Bosons with attraction between neighbours on the square lattice at filling 1

Each site of the infinite square lattice holds any number of bosons, n = b†b. A site has 4 neighbours.
H = −Σ_⟨ij⟩ K_ij − (1/3) Σ_⟨ij⟩ n_i n_j + Σ u_i, with K_ij = b_i†b_j + h.c. and u = 6n(n − 1).
Bound e, the lowest energy per site at mean density ⟨n⟩ = 1.

Bounds and percentage ranges are rounded outwards (lower ends down, upper ends up), and the tail's coefficients down. Gaps and other percentages come from the printed numbers.

Anderson's bound writes H as a sum of overlapping cluster Hamiltonians h, each at least its lowest level. Single bonds need no chemical potential here. Each h conserves N = Σ n, so small N can be diagonalized (levels at or near the minimum are rounded down, to certified floors). For the tail of large N, h is bounded by a sum of one-site floors, since ±K_ij ≤ n_i + n_j, and 2n_i n_j ≤ n_i² + n_j².
A bond has h = −K₁₂ − (1/3)n₁n₂ + ¼(u₁ + u₂). On |1, 1⟩, |2, 0⟩ (symmetrized) it is [−1/3, −2; −2, 3]. For N = 0…2 the lowest levels are 0, −1, −1.2701. For whole n the floor is (4/3)n² − 2.5n ≥ 1.5n − 8/3 on each end, so h ≥ 1.5N − 16/3, which is at least −0.8334 from N = 3 on. So e ≥ 2 × (−1.2701) ≥ −2.541.

For the star of bonds around a site, let h be 0.63u − 1.75n at the centre, plus the mean of 0.37u + 0.24n − 2K − (2/3)n n_centre over its 4 neighbours. For N = 0…9 the lowest levels are 0, −2.194, −2.789, −3.179, −3.39, −3.3943, −3.054, −2.457, −1.634, −0.577. For whole n the floor is (517/150)n² − 7.53n ≥ 1.3n − 323/60 on the centre and (283/600)n² − 0.995n ≥ 1.3n − 811/300 on each of 4 tips, so h ≥ 1.3N − 16.197, which is at least −3.197 from N = 10 on. The stars add up to H with u replaced by u − 1.51n, so e ≥ 1.51 − 3.3943 ≥ −1.885.

Trial states bound e from above. The best Gutzwiller product of one-site states that was found has probabilities P(0), P(1), … ≈ 0.142, 0.721, 0.133, 0.004, <0.001, … with |⟨b⟩| = 0.80. From its unrounded amplitudes, on-site energy 1.7544, neighbours' interaction −0.6667 and hopping −2.5596 give e ≤ −1.471. Products of clusters of 2 sites, holding 1/4 of the bonds, give −1.499. Those of 4 sites, holding 1/2 of the bonds, give −1.532.

In the table, a cluster's bonds first have equal weights within a class, each with its share of its ends. Then each u, n, K_ij and n_i n_j gets its own weight. The chemical potential is optimized for every entry. Sectors up to the listed N are certified one by one, on symmetric states, which hold the lowest level by Perron–Frobenius. A double star is a bond and every bond that touches it. 'With all neighbours' adds every adjacent site, and all bonds among them. Gaps from the reweighted bounds to −1.532 are relative to T = 2.55, the size of the hopping energy in the cluster product.
clusters | sites | N ≤ | states in the largest sector | e ≥ (equal) | e ≥ (reweighted) | gap | seconds
bonds | 2 | 24 | 13 | −2.541 | −2.541 | 40% | 0.1
4-rings | 4 | 8 | 29 | −2.043 | −2.043 | 20% | 0.05
stars | 5 | 9 | 71 | −1.913 | −1.885 | 14% | 0.1
two 4-rings on one bond | 6 | 11 | 1120 | −1.902 | −1.864 | 13% | 0.7
double stars | 8 | 17 | 11514 | −1.830 | −1.774 | 9.5% | 5
bonds with all neighbours | 8 | 17 | 88605 | −1.820 | −1.771 | 9.4% | 36

Once averaged over the lattice's symmetries, a state has the same ⟨n⟩, ⟨u⟩ and ⟨K⟩ throughout each class, and reweighting exploits that. The optimum of the equally weighted bonds with all neighbours has these uncertified averages:
part | averages | its best share of the class's u or K
α: 2 sites of degree 4 | ⟨n⟩ = 1.00, ⟨u⟩ = 1.45 | 0.70
β: 2 sites of degree 1 | ⟨n⟩ = 1.00, ⟨u⟩ = 1.02 | 0.07
γ: 4 sites of degree 2 | ⟨n⟩ = 1.00, ⟨u⟩ = 1.31 | 0.23
1 bond α–α | ⟨K⟩ = 1.19 | 0.32
2 bonds α–β | ⟨K⟩ = 1.27 | 0.20
4 bonds α–γ | ⟨K⟩ = 1.24 | 0.44
2 bonds γ–γ | ⟨K⟩ = 1.35 | 0.04
After reweighting, ⟨u⟩ = 1.43 on sites and ⟨K⟩ = 1.28 on bonds. Leaving the weights of n, of u or of the bonds unoptimized gives −1.773, −1.809 or −1.810. With all weights free, also making equivalent sites agree on every P(n) up to n = 4 adds nothing visible. At the reweighted optimum (−1.771) the 8-site cluster has N = 8, and P(n) ≈ 0.117, 0.769, 0.112, 0.002, <0.001, … on a site of degree 4, against 0.135, 0.733, 0.128, 0.004, <0.001, … in the cluster product. Thus −1.771 ≤ e ≤ −1.532, and the Gutzwiller bound is too high by 2.3% to 12% of T.

With the hopping scaled by s, using reweighted two 4-rings on one bond:
s | e ≥ | Gutzwiller e ≤ | its largest |⟨b⟩|
1/4 | −0.724 | −0.666 | 0
1/2 | −0.919 | −0.666 | 0
3/4 | −1.296 | −0.915 | 0.67
5/4 | −2.569 | −2.165 | 0.86
3/2 | −3.356 | −2.934 | 0.89
2 | −5.060 | −4.600 | 0.93
As e is concave in s, the true hopping energy at s = 1 is at least (−5.06 + 1.532)/1 = −3.528 and at most (−1.532 + 0.919)/0.5 = −1.226.